The one-dimensional soft-Coulomb model of [H–Li–H]⁺

Four electrons on a continuous line repel by w(r) = 1/√(r² + 1), in atomic units. Fixed nuclei of charges 1, 3 and 1 at x = −1.5, 0 and 1.5 attract each with v(x) = −1/√((x + 1.5)² + 1) − 3/√(x² + 1) − 1/√((x − 1.5)² + 1). E is the lowest singlet, and E′ the second singlet. Nuclear repulsion is not included.

Bounds, including those on v, orbital energies and Onsager's cost, are rounded outwards (lower ones down, upper ones up). Gaps and the percentage recovered come from the printed numbers.

Cutting the line at ±15 with Neumann conditions can only lower E, and v ≥ −0.334 outside. With one, two, three or four electrons out there, their repulsion dropped and the rest bounded as below, the energy is at least −7.712 − 0.334 = −8.046, −6.249 − 2 × 0.334 = −6.917, −3.508 − 3 × 0.334 = −4.510 or −4 × 0.334 = −1.336. So a lower bound for |x| < 15 holds on the whole line, up to −8.046.

At the nuclei, v(0) = −1/√3.25 − 3 − 1/√3.25 = −4.109 and v(1.5) = −1/√10 − 3/√3.25 − 1 = −2.980. Inside the cuts, orbitals 1 to 5 have energies of at least −3.508, −2.576, −1.921, −1.388, −1.040. Dropping w gives E ≥ −2 × 3.508 − 2 × 2.576 = −12.168.

Onsager: w is positive definite, so the four electrons with countercharges 1.1, 1.4 and 1.1 at −1.5, 0 and 1.5 have energy ≥ 0, self-terms included. In place of their repulsion, v becomes 0.1/√((x + 1.5)² + 1) − 1.6/√(x² + 1) + 0.1/√((x − 1.5)² + 1), at a cost of ½(4 + 1.1² + 1.4² + 1.1²)w(0) + 3.08w(1.5) + 1.21w(3) ≤ 6.282. The new levels inside the cuts give E ≥ −2 × 1.034 − 2 × 0.451 − 6.282 = −9.252, recovering 82% of w's effect (about 3.54).

A preliminary trial state gives E ≤ −8.62. Bazley's inequality w ≥ P[P(w + c)⁻¹P]⁻¹P − c holds for any projection P and shift c > 0. If P keeps the orbital products with energy under the cutoff −8.62 + 6c, all others stay at or above −8.62, and a finite matrix gives the bound. Projected singly, the pairs in the orbitals (1,1,2,2), even or odd under exchange, would trade means for harmonic means:
pair | number | ⟨w⟩ | 1/⟨1/(w + 0.1)⟩ − 0.1
(1,1) even | 1 | 0.785 | 0.738
(1,2) odd | 3 | 0.639 − 0.102 ≈ 0.537 | 0.497
(1,2) even | 1 | 0.639 + 0.102 ≈ 0.741 | 0.683
(2,2) even | 1 | 0.609 | 0.511
First order is about −12.168 + 0.785 + 3 × 0.537 + 0.741 + 0.609 ≈ −8.422. The cutoff −8.02 keeps 126 singlets and gives −8.644. The best trial state's main configurations in the first eight orbitals have these uncertified weights.
orbitals | energy | in that matrix's lowest state | in the best trial state
(1,1,2,2) | −2 × 3.508 − 2 × 2.576 = −12.168 | 0.8160 | 0.8108
(1,1,2,4) | −2 × 3.508 − 2.576 − 1.388 = −10.980 | 0.1285 | 0.1310
(1,2,2,3) | −3.508 − 2 × 2.576 − 1.921 = −10.581 | 0.0329 | 0.0344
(1,1,3,3) | −2 × 3.508 − 2 × 1.921 = −10.858 | 0.0195 | 0.0198
(1,1,4,4) | −2 × 3.508 − 2 × 1.388 = −9.792 | 0.0014 | 0.0016
(1,2,3,4) | −3.508 − 2.576 − 1.921 − 1.388 = −9.393 | 0.0006 | 0.0007
(1,1,3,5) | −2 × 3.508 − 1.921 − 1.040 = −9.977 | 0.0004 | 0.0004
all others | – | 0.0007 | 0.0013

Rayleigh–Ritz with walls at ±15 gives upper bounds, and gaps are relative to w's effect, 3.54.
c | cutoff | Neumann states | lower | upper | gap | time
0.1 | −8.02 | 126 | −8.644 | −8.628 | 0.45% | 0.10 s
0.3 | −6.82 | 403 | −8.6356 | −8.6301 | 0.16% | 0.23 s
0.5 | −5.62 | 1045 | −8.6329 | −8.6304 | 0.071% | 0.76 s
With fewer states, Neumann cuts at ±3 give −8.800 inside but only −9.698 outside, and walls there give −8.395. Neumann cuts at ±5 give −8.637 inside but only −8.728 outside, and walls there give −8.625. Altogether −8.6329 ≤ E ≤ −8.6304.

The same method encloses the other state.
state | bound without w (inside the cuts) | main orbitals and weight | lower | upper | minus E
second singlet | −11.513 | (1,1,2,3), 59% | −8.1589 | −8.1566 | [0.4715, 0.4763]

Moving the three nuclei gives:
spacings | nuclear repulsion | that plus E | E′ − E
0.5, 0.5 | 6w(0.5) + w(1) = 6.0737 | [−3.4520, −3.4443] | [0.4874, 0.5024]
1, 1 | 6w(1) + w(2) = 4.6899 | [−4.4459, −4.4394] | [0.4993, 0.5121]
1.5, 1.5 | 6w(1.5) + w(3) = 3.64443 | [−4.9885, −4.9859] | [0.4715, 0.4763]
2, 2 | 6w(2) + w(4) = 2.9258 | [−5.2003, −5.1955] | [0.4034, 0.4159]
3, 3 | 6w(3) + w(6) = 2.0618 | [−5.2655, −5.2585] | [0.3213, 0.3352]
The total falls at each step outwards.